Choosing N-representability conditions beyond P, Q and G: 7 electrons in 6 orbitals of the radical [C]1=CO1

The radical C₂HO (SMILES [C]1=CO1, with its heavy atoms numbered from the left). Bond lengths in Å: C1–C2 1.34; C2–O 1.35; C1–O 1.47. We keep 7 electrons in 6 localized ROHF/6-31G orbitals of the doublet, and freeze the other 14. Filled in the mean field: 1 = σ(C1–C2), 2 = π(C1–C2–O), 3 = sp(C1). Half filled: 4 = p(C1) + p(C2) − p(O). Empty: 5 = π*(C1–C2), 6 = σ*(C1–C2).

H = Σ h_pq E_pq + ½ Σ (pq|rs)(E_pq E_rs − δ_qr E_ps), where E_pq = a_p†a_q + b_p†b_q, and a and b annihilate up and down electrons. Our bounds are for this finite model, defined by these rounded integrals, with h_pq = h_qp, (pq|rs) = (qp|rs) = (rs|pq) and all others zero. Repulsion integrals under 8 were replaced by their mean field. All energies are in millihartree.
h11 = −3684, h22 = −2956, h33 = −2935, h44 = −2657, h55 = −2761, h66 = −2569, h13 = −116, h16 = −131, h24 = −50, h25 = −121, h36 = −116, h45 = −137
(11|11) = 737, (11|22) = 416, (11|33) = 422, (11|44) = 429, (11|55) = 504, (11|66) = 656, (22|22) = 500, (22|33) = 318, (22|44) = 482, (22|55) = 385, (22|66) = 403, (33|33) = 655, (33|44) = 317, (33|55) = 488, (33|66) = 471, (44|44) = 479, (44|55) = 388, (44|66) = 414, (55|55) = 517, (55|66) = 515, (66|66) = 640
(12|12) = 26, (13|13) = 16, (14|14) = 33, (15|15) = 23, (16|16) = 151, (23|23) = 12, (24|24) = 158, (25|25) = 62, (26|26) = 11, (34|34) = 14, (35|35) = 72, (36|36) = 46, (45|45) = 71, (46|46) = 15, (56|56) = 36
(11|16) = −14, (11|24) = 90, (11|36) = 64, (22|16) = −17, (22|24) = −92, (22|25) = −20, (22|36) = 20, (22|45) = −12, (33|16) = 109, (33|24) = 38, (33|25) = 93, (33|36) = −49, (33|45) = 96, (44|16) = −27, (44|24) = −73, (44|25) = −26, (44|36) = 24, (44|45) = −21, (55|16) = 41, (55|24) = 66, (55|25) = 37, (55|36) = 15, (55|45) = 33, (66|16) = 11, (66|24) = 80, (66|25) = 11, (66|36) = 40
(12|14) = 29, (12|35) = 19, (12|56) = 26, (13|16) = 27, (13|25) = 12, (13|36) = 15, (13|45) = 14, (14|35) = 21, (14|46) = −8, (14|56) = 29, (15|23) = 9, (15|26) = 15, (15|34) = 10, (15|35) = 17, (15|46) = 17, (15|56) = 10, (16|24) = −17, (16|25) = 72, (16|36) = −17, (16|45) = 79, (23|34) = 12, (23|35) = 28, (24|36) = 15, (24|45) = −21, (25|36) = −14, (25|45) = 65, (26|46) = 13, (34|35) = 30, (34|56) = 8, (35|56) = 22, (36|45) = −15

How cheaply can we bound the energy E of the lowest doublet to within 0.5? The variational 2-RDM (two-electron reduced density matrix) lower bound, or bootstrap, is a semidefinite program. Its unknowns are the one- and two-body moments (expectation values), and it minimizes ⟨H⟩ under conditions that the true state meets. The moments that it finds, the minimizer, need not be those of any state. They can be taken real, and averaged over spin rotations and the changes of orbitals' signs that leave H unchanged. For an open shell, averaging over rotations makes the program smaller but the bound weaker. We start with the sum rules ⟨N⟩ = 7, ⟨E_pq N⟩ = 7⟨E_pq⟩ and ⟨S²⟩ = ¾, and with ⟨O†O⟩ ≥ 0 for every O that removes two electrons (the P condition), adds two (Q) or moves one (G). At each step we try further conditions, going on to larger ones, up to a limit, if none gains much. We shortlist them by their results, and from that list keep the cheapest that meets the target, or else the cheapest that gains at least half as much as the best.

For orbital 1, say, α1 = a1†a1, β1 = b1†b1, α1′ = 1 − α1, n1 = E11, m1 = 2 − n1, q1 = n1 − 1, S1 is its spin, and z1, s1 and d1 project on zero, single and double occupation. A configuration lists the number of electrons in each orbital. The upper bound comes from a trial state, here the lowest doublet eigenvector, at −13195.70. Its main configurations, with their weights rounded down, are 222100 95.9%, 220120 0.84%, 212020 0.63%, 112111 0.44%, 202120 0.37%, 122011 0.37%. Numbers are computed in floating point unless they are called proved. Proved bounds are rounded outwards. Unproved energies and gains can be off by 1 in their last digit, as we round them so that they add up. Working uses the printed numbers, an expectation value given without working uses the unrounded moments, and a 0 may be a small number rounded.

Step 1. P, Q and G give −13205.91, which leaves a gap of 10.21. We show a few of the moments, rounded, in units of 10⁻⁴. We mostly pick ones that differ a lot from the trial state's, or that a test below depends on.
moment | meaning | trial state | minimizer
d6 | σ*(C1–C2) doubly occupied | 49 | 84
m3 | holes in sp(C1) | 259 | 457
z1 | σ(C1–C2) empty | 41 | 70
m3n6 | holes in sp(C1) times electrons in σ*(C1–C2) | 47 | 252
S1·S5 | spin correlation of σ(C1–C2) and π*(C1–C2) | 19 | 51
S4·S5 | spin correlation of orbital 4 and π*(C1–C2) | −13 | 57
E61² | a pair from σ(C1–C2) to σ*(C1–C2) | −1238 | −1570
Against the trial state, the minimizer changes the terms of H that move no electrons by +13.4. Among the others, it saves most on moving a pair from σ(C1–C2) to σ*(C1–C2) (−5.0), then two electrons from π(C1–C2–O) and orbital 4 to π*(C1–C2) (−2.7), then two electrons from σ(C1–C2) and sp(C1) to orbital 4 and π*(C1–C2) (−2.6).

Erdahl's T1 condition is ⟨O†O + OO†⟩ ≥ 0 for any sum O of products of three annihilators. The three-body terms cancel. T2 is like T1, but for products of a creator followed by two annihilators. The negative eigenvalues of the whole T1 matrix, over spin orbitals, add up to −1726 in those units, with most weight on products of the orbitals 136 (9%), 156 (9%), 245 (7%) and 146 (7%). Those of T2 add up to −7581, led by 5†45 (4%), 3†16 (3%), 5†35 (3%) and 1†15 (3%).

To find the numbered tests, we scan thousands of simple inequalities at the minimizer, and pick a few that it breaks, favouring short ones with a large estimated gain. For contrast, we sometimes add one that it meets.

(1) Let T = S1 + S2 + S4, the spin of σ(C1–C2), π(C1–C2–O) and orbital 4, and X = s4 − s1 − s2. If just 4 is singly occupied, X = 1 and a spin is left over, so T² ≥ ¾. Otherwise X ≤ 0. So T² ≥ ¾X.
⟨T² − ¾X⟩ = ⟨(3/2) s1 + (3/2) s2 + 2 S1·S2 + 2 S1·S4 + 2 S2·S4⟩ = (3/2)(101) + (3/2)(188) + 2(−62) + 2(−24) + 2(−46) = 169.5, so it holds. The trial state gives 329.

(2) The spin of π*(C1–C2) can couple to σ(C1–C2) only while that holds one electron, and S1·S5 is −¾ in a singlet and ¼ in a triplet. So S1·S5 ≤ ¼ s1.
⟨¼ s1 − S1·S5⟩ = ¼(101) − 51 = −25.75, which is impossible. The trial state gives 4.9.

(3) X = α1′ + α3′ − α6 takes integer values, so X(X − 1) ≥ 0.
⟨½X(X − 1)⟩ = ⟨α6 + α1′α3′ − α1′α6 − α3′α6⟩ = 121 + 49 − 113 − 72 = −15, which is impossible. The trial state gives 5.1. Mixing in 15/20.1 ≈ 75% of the trial state would repair it, so alone it can close at most that much of the gap.

(4) This tests the amplitude for moving an electron from σ(C1–C2) to sp(C1) with the T2 operators u = b6†a1a6, v = b5†a1a5 and w = b6†a3a6, writing (u,v) for ⟨u†v + vu†⟩.
(u,u) = ⟨α1α6β6′ + α1′α6′β6⟩ = ⟨α6 − α1′α6 + α1′β6 − α6β6⟩ = 121 − 113 + 78 − 84 = 2
(v,v) = ⟨α1α5β5′ + α1′α5′β5⟩ = ⟨α5 − α1′α5 + α1′β5 − α5β5⟩ = 349 − 42 + 76 − 305 = 78
(w,w) = ⟨α3α6β6′ + α3′α6′β6⟩ = ⟨α6 − α3′α6 + α3′β6 − α6β6⟩ = 121 − 72 + 55 − 84 = 20
(u,v) = ⟨−a5†b6†b5a6⟩ = −30
(u,w) = ⟨a3†a1α6 − a3†a1β6⟩ = 18 − 1 = 17
(v,w) = 0
For O = 3u + v − w, (O,O) = 9(2) + 78 + 20 + 6(−30) − 6(17) − 2(0) = −166, which is impossible. The trial state gives 61.

T2′ extends T2 by letting each of its two squares add its own single annihilators, on any of the same orbitals, to O. Braces limit O to some orbitals. Three sets in braces give the orbitals for each of O's three factors. Doublet or quartet limits O to that spin. We can ask that a few orbitals have a positive reduced density matrix, with only the electron numbers and spins that the other orbitals can complete. Its higher moments are new unknowns, shared with any other condition on those orbitals.
A condition's cost is its number of Lagrange multipliers: one for an equation or inequality, and r(r + 1)/2 for each spin block with r rows, which makes 2034 for P, Q and G. Its least eigenvalue is that of its matrix at the current minimizer, in the moments' units, with a row for each distinct product of operators. Its gain is the rise in the bound when we add it and solve again. A density matrix has a row for each allowed state. Higher moments are chosen to make the least eigenvalue as large as possible, even where kept conditions share them.
To search for good orbitals for a type of condition, we estimate the gains of many choices, solve with up to three of the most promising, and list the best. Other candidates may just take the orbitals of a numbered test. In all we solve with 22 conditions, and list 12. From a long list like this one we also drop some at random, but never the best of all.
condition | cost | least eigenvalue | gain
(3) alone | 1 | – | 0.12
(4) with any coefficients | 6 | −16 | 0.40
(3) for every choice of orbitals | 20 | – | 0.20
(2) for every choice of orbitals | 30 | – | 0.34
T1 on {1,3,6} | 37 | −24 | 0.37
(1) for every choice of orbitals | 60 | – | 0.00
density matrix of {1,3,6} | 104 | −3.2 | 1.82
quartet T2 on {2,3,4,5,6}†{1,6}{5,6} | 120 | −28 | 0.83
T2′ on {1,5,6}†{1}{5,6} | 192 | −44 | 0.36
T1 on {1,3,5,6} | 220 | −38 | 1.23
density matrices of {1,3,6}, {1,4,5} and {2,4,5} | 312 | −9.8 | 3.63
quartet T2 on {2,3,4,5,6}†{1,5,6}{3,5,6} | 465 | −45 | 2.06
We keep the density matrix of {1,3,6}, and the gap falls to 8.39.

Step 2.
moment | meaning | trial state | minimizer
d5 | π*(C1–C2) doubly occupied | 193 | 292
q4 | excess electrons in orbital 4 | −59 | 23
S4·S5 | spin correlation of orbital 4 and π*(C1–C2) | −13 | 66
E54² | a pair from orbital 4 to π*(C1–C2) | −58 | −172
E61² | a pair from σ(C1–C2) to σ*(C1–C2) | −1238 | −1469

The negative eigenvalues of T1 add up to −1550, led by 356 (15%), 345 (8%), 245 (7%) and 156 (7%). Those of T2 add up to −6602, led by 5†45 (5%), 2†35 (4%), 4†35 (3%) and 5†56 (3%).

(5) The spin of σ(C1–C2) can couple to π*(C1–C2) only while that holds one electron. So S1·S5 ≤ ¼ s5.
⟨¼ s5 − S1·S5⟩ = ¼(72) − 45 = −27, which is impossible. The trial state gives 17.6. So alone it can close at most 27/44.6 ≈ 61% of the gap.

(6) An orbital that is empty or doubly occupied acts as a spin ½ (Anderson's pseudospin), which adding a pair flips. W = ¼[(n4 − 1)(n5 − 1) − (E45² + E54²)] is a product of the pseudospins of orbital 4 and π*(C1–C2). It is ¼ or −¾ if neither is singly occupied, and otherwise 0. So W ≤ ¼(1 − s4).
⟨¼(1 − s4) − W⟩ = ⟨¼ + ¼ q4 − ¼ s4 − ¼ q4n5 + ½ E54²⟩ = 2500 + ¼(23) − ¼(9794) − ¼(−25) + ½(−172) = −22.5, which is impossible. The trial state gives 31.

We solve with 15 conditions, and list 9.
condition | cost | least eigenvalue | gain
(5) alone | 1 | – | 0.16
(6) for every choice of orbitals | 30 | – | 0.08
(5) for every choice of orbitals | 30 | – | 0.35
quartet T2 on {1,2,3,4,5}†{1,6}{5,6} | 120 | −25 | 0.51
T1 on {2,3,4,5} | 220 | −64 | 0.91
density matrices of {1,3,6}, {1,4,5} and {2,4,5} | 312 | −11 | 1.81
density matrices of {2,4,5}, {3,4,5} and {4,5,6} | 312 | −11 | 1.88
T2′ on {4,5,6}†{4}{2,4,5,6} | 480 | −115 | 1.03
T1 on {1,5}{3,6}{2,4,5,6} | 484 | −59 | 1.77
We keep the density matrices of {2,4,5}, {3,4,5} and {4,5,6}, and the gap falls to 6.51.

Step 3.
moment | meaning | trial state | minimizer
d6 | σ*(C1–C2) doubly occupied | 49 | 75
q4 | excess electrons in orbital 4 | −59 | 23
m1m3 | holes in σ(C1–C2) times holes in sp(C1) | 13 | 171
n5n6 | electrons in π*(C1–C2) times electrons in σ*(C1–C2) | 105 | 221
E61E54 | electrons from σ(C1–C2) to σ*(C1–C2) and from orbital 4 to π*(C1–C2) | −822 | −1008

The negative eigenvalues of T1 add up to −954, led by 146 (11%), 356 (10%), 126 (7%) and 355 (7%). Those of T2 add up to −4751, led by 5†16 (4%), 1†35 (4%), 3†16 (3%) and 5†36 (3%).

(7) This tests the amplitude for moving a pair from π*(C1–C2) to σ*(C1–C2) with the T2 operators u = a5†a1a6, v = b5†a1b6 and w = b6†a1b5.
(u,u) = ⟨α1α5′α6 + α1′α5α6′⟩ = ⟨α6 + α1′α5 − α1′α6 − α5α6⟩ = 122 + 35 − 105 − 39 = 13
(v,v) = ⟨α1β5′β6 + α1′β5β6′⟩ = ⟨β6 + α1′β5 − α1′β6 − β5β6⟩ = 122 + 58 − 65 − 39 = 76
(w,w) = ⟨α1β5β6′ + α1′β5′β6⟩ = ⟨β5 − α1′β5 + α1′β6 − β5β6⟩ = 286 − 58 + 65 − 39 = 254
(u,v) = ⟨a5†b6†b5a6⟩ = 34
(u,w) = ⟨a6†b6†b5a5⟩ = 66
(v,w) = 0
For O = 5u − 2v − w, (O,O) = 25(13) + 4(76) + 254 − 20(34) − 10(66) + 4(0) = −457, which is impossible. The trial state gives 342.

(8) The spin of σ*(C1–C2) can't pair fully with σ(C1–C2) and π*(C1–C2) at once. They have spin j ≤ 1, and its product with a spin ½ is at least −(j + 1)/2. So S6·(S1 + S5) ≥ −s6.
⟨s6 + S1·S6 + S5·S6⟩ = 95 + (−61) + (−51) = −17, which is impossible. The trial state gives 18.7. So alone it can close at most 17/35.7 ≈ 48% of the gap.

We solve with 21 conditions, and list 10.
condition | cost | least eigenvalue | gain
(8) alone | 1 | – | 0.04
T1 on {1,2,6} | 37 | −5.4 | 0.02
density matrix of {1,5,6} | 104 | −1.7 | 0.59
T1 on {1}{1,3,6}{2,4,5} | 141 | −43 | 0.50
T2′ on {5,6}†{1,3}{5,6} | 336 | −24 | 0.35
T2 on {1,5,6} | 423 | −23 | 0.22
quartet T2 on {1,3,4,5,6}†{1,5,6}{3,5,6} | 465 | −25 | 0.74
density matrix of {1,4,5,6} | 846 | −1.2 | 2.09
T1 on {1,3,4,5,6} | 875 | −42 | 0.96
T2 on {1,3,5,6}†{1,6}{4,5,6} | 1200 | −28 | 0.73
We keep the density matrix of {1,4,5,6}, and the gap falls to 4.42.

Step 4.
moment | meaning | trial state | minimizer
m1n6 | holes in σ(C1–C2) times electrons in σ*(C1–C2) | 251 | 304
m2m3 | holes in π(C1–C2–O) times holes in sp(C1) | 10 | 111
m3n6 | holes in sp(C1) times electrons in σ*(C1–C2) | 47 | 154
E41E53 | electrons from σ(C1–C2) to orbital 4 and from sp(C1) to π*(C1–C2) | −271 | −713
E51E62 | electrons from σ(C1–C2) to π*(C1–C2) and from π(C1–C2–O) to σ*(C1–C2) | 229 | 98
Against the trial state, the minimizer changes the terms of H that move no electrons by +6.6. Among the others, it saves most on moving two electrons from σ(C1–C2) and π(C1–C2–O) to π*(C1–C2) and σ*(C1–C2) (−2.2), then a pair from σ(C1–C2) to σ*(C1–C2) (−1.6), then two electrons from σ(C1–C2) and sp(C1) to orbital 4 and π*(C1–C2) (−1.5).

The negative eigenvalues of T1 add up to −538, led by 146 (12%), 256 (8%), 136 (8%) and 345 (7%). Those of T2 add up to −2755, led by 3†25 (4%), 2†35 (4%), 5†16 (3%) and 3†16 (3%).

(9) This tests the amplitude for moving two electrons from sp(C1) and π*(C1–C2) to orbital 4 and σ*(C1–C2) with the T1 operators u = a1b2a6, v = a1b4a6, w = a1a3b5 and x = a1a4b6.
(u,u) = ⟨α1β2α6 + α1′β2′α6′⟩ = ⟨α6 + α1′β2′ − α1′α6 − β2′α6⟩ = 121 + 29 − 95 − 33 = 22
(v,v) = ⟨α1β4α6 + α1′β4′α6′⟩ = ⟨α1′ − α1′β4 − α1′α6 + β4α6⟩ = 103 − 54 − 95 + 61 = 15
(w,w) = ⟨α1α3β5 + α1′α3′β5′⟩ = ⟨β5 + α1′α3′ − α1′β5 − α3′β5⟩ = 288 + 20 − 45 − 132 = 131
(x,x) = ⟨α1α4β6 + α1′α4′β6′⟩ = ⟨α1′ − α1′α4 − α1′β6 + α4β6⟩ = 103 − 55 − 57 + 61 = 52
(u,v) = ⟨−b4†b2α1′ + b4†b2α6⟩ = −(−3) + (−19) = −16
(u,w) = ⟨−a6†b2†b5a3⟩ = 23
(u,x) = ⟨−a4†b6†b2a6⟩ = 10
(v,w) = ⟨−a6†b4†b5a3⟩ = 38
(v,x) = ⟨−a4†b6†b4a6⟩ = 3
(w,x) = ⟨a4†b6†b5a3⟩ = −36
For O = 2u + 2v − w − x, (O,O) = 4(22) + 4(15) + 131 + 52 + 8(−16) − 4(23) − 4(10) − 4(38) − 4(3) + 2(−36) = −165, which is impossible. The trial state gives 162.

(10) This tests the amplitude for moving two electrons from σ(C1–C2) and π*(C1–C2) to π(C1–C2–O) and σ*(C1–C2) with the T2 operators u = b1†a1a5, v = b1†a2a6, w = b4†a1a3 and x = b6†a1a4.
(u,u) = ⟨α1β1′α5 + α1′β1α5′⟩ = ⟨α1′ − α1′β1′ − α1′α5 + β1′α5⟩ = 62
(v,v) = ⟨β1′α2α6 + β1α2′α6′⟩ = ⟨α2′ − β1′α2′ + β1′α6 − α2′α6⟩ = 133
(w,w) = ⟨α1α3β4′ + α1′α3′β4⟩ = ⟨1 − α1′ − α3′ − β4 + α1′α3′ + α1′β4 + α3′β4⟩ = 4931
(x,x) = ⟨α1α4β6′ + α1′α4′β6⟩ = ⟨α4 − α1′α4 + α1′β6 − α4β6⟩ = 4926
(u,v) = ⟨a2†a6†a5a1⟩ = −80
(u,w) = ⟨−a5†b4†b1a3⟩ = 204
(u,x) = ⟨−a5†b6†b1a4⟩ = 260
(v,w) = 0
(v,x) = 0
(w,x) = ⟨−a3†b6†b4a4⟩ = −1
For O = 20u + 11v − w − x, (O,O) = 400(62) + 121(133) + 4931 + 4926 + 440(−80) − 40(204) − 40(260) − 22(0) − 22(0) + 2(−1) = −3012, which is impossible. The trial state gives 6131. So alone it can close at most 3012/9143 ≈ 33% of the gap.

A triangle inequality says that the probabilities of an occupation pattern on three spin orbitals and of its opposite have a nonnegative sum.
We solve with 20 conditions, and list 12.
condition | cost | least eigenvalue | gain
(10) alone | 1 | – | 0.08
(10) with any coefficients | 10 | −6.8 | 0.10
(9) with any coefficients | 10 | −17 | 0.12
density matrices of {1,2,3}, {1,3,5} and {2,3,4} | 312 | −1.1 | 0.16
all triangle inequalities | 440 | 1.5 | 0.00
density matrix of {2,3,4,5} | 846 | −0.79 | 0.39
T1 on {2,3,4,5,6} | 875 | −25 | 0.32
T1 on {1,3,5}{3,5,6}{1,2,4,6} | 1217 | −42 | 1.12
quartet T2 on {2,3,4,5,6}†{1,3,5,6}{2,3,5,6} | 1275 | −14 | 0.50
density matrices of {2,3,4,5} and {2,3,4,6} | 1692 | −0.91 | 0.60
T2′ on {1,2,4}†{1,2,3}{4,5,6} | 2589 | −22 | 0.34
all of T1 | 2695 | −44 | 1.91
We keep T1 on {1,3,5}{3,5,6}{1,2,4,6}, and the gap falls to 3.30.

Step 5.
moment | meaning | trial state | minimizer
m3 | holes in sp(C1) | 259 | 315
m2m3 | holes in π(C1–C2–O) times holes in sp(C1) | 10 | 75
m3n6 | holes in sp(C1) times electrons in σ*(C1–C2) | 47 | 124
E61² | a pair from σ(C1–C2) to σ*(C1–C2) | −1238 | −1344
E42E63 | electrons from π(C1–C2–O) to orbital 4 and from sp(C1) to σ*(C1–C2) | −238 | −630

The negative eigenvalues of T1 add up to −190, led by 355 (13%), 255 (9%), 256 (8%) and 136 (7%). Those of T2 add up to −1129, led by 3†25 (6%), 2†35 (5%), 5†16 (4%) and 3†35 (4%).

We solve with 9 conditions, and list 7.
condition | cost | least eigenvalue | gain
density matrices of {1,3,4,5} and {2,3,4,5} | 1692 | −0.47 | 0.76
all of T1 | 2695 | −22 | 0.79
quartet T2 on {1,2,3,5,6}†{1,3,4,5,6}{2,3,4,5,6} | 2850 | −17 | 0.47
T2′ on {2,3,4,5} | 2928 | −18 | 0.04
quartet T2 | 4095 | −18 | 0.76
T2′ on {1,2,3,4,5}†{1,2,3}{1,2,3,5,6} | 7938 | −17 | 0.34
T2′ on {1,2,4,5,6} | 10455 | −11 | 0.57
We keep the density matrices of {1,3,4,5} and {2,3,4,5}, and the gap falls to 2.54.

Step 6.
moment | meaning | trial state | minimizer
m3 | holes in sp(C1) | 259 | 309
n5 | electrons in π*(C1–C2) | 530 | 575
S1·S2 | spin correlation of σ(C1–C2) and π(C1–C2–O) | −15 | −34
E61² | a pair from σ(C1–C2) to σ*(C1–C2) | −1238 | −1309
E51E62 | electrons from σ(C1–C2) to π*(C1–C2) and from π(C1–C2–O) to σ*(C1–C2) | 229 | 30

The negative eigenvalues of T1 add up to −95, led by 355 (12%), 256 (11%), 156 (9%) and 255 (8%). Those of T2 add up to −575, led by 5†16 (6%), 1†15 (6%), 2†25 (5%) and 6†56 (4%).

We solve with 5 conditions, and list 4.
condition | cost | least eigenvalue | gain
density matrices of {1,2,3}, {1,2,4}, {1,2,5} and {1,2,6} | 416 | 0.05 | 0.00
density matrix of {1,2,4,5} | 846 | −0.18 | 0.21
all of T1 | 2695 | −12 | 0.60
all of T2′ | 30201 | −42 | 2.22
We keep all of T2′, and the gap falls to 0.32.

These six additions cost 34372, and meet the target. Leaving out each addition in turn would lose 0.00, 0.00, 0.00, 0.00, 0.03 and 2.22. So the density matrices of {1,3,4,5} and {2,3,4,5}, the costliest that the target can spare, could now be dropped, which would save 1692 and leave a gap of 0.35. For comparison, P, Q and G would leave 3.44 with all of T1 at a cost of 2695, or 0.40 with all of T2′ at a cost of 30201.

For the member of the multiplet with Sz = S, which S₊ annihilates, instead of the average over rotations, P, Q and G alone would cost 5772 and leave an energy gap of 5.05.

For the conditions that we kept, the Lagrange multipliers write H as a constant plus terms with nonnegative expectation values (a sum-of-squares certificate, too long to print). Rounding them and the trial state, checking in exact arithmetic and rounding the result outwards proves −13196.02 ≤ E ≤ −13195.70.
Evaluating the certificate in the trial state shows where the remaining gap is, rounded so as to add up: 0.01 in Q, 0.07 in G, 0.06 in the density matrices of {1,3,4,5} and {2,3,4,5} and 0.18 in all of T2′. The other conditions have under 0.01 each.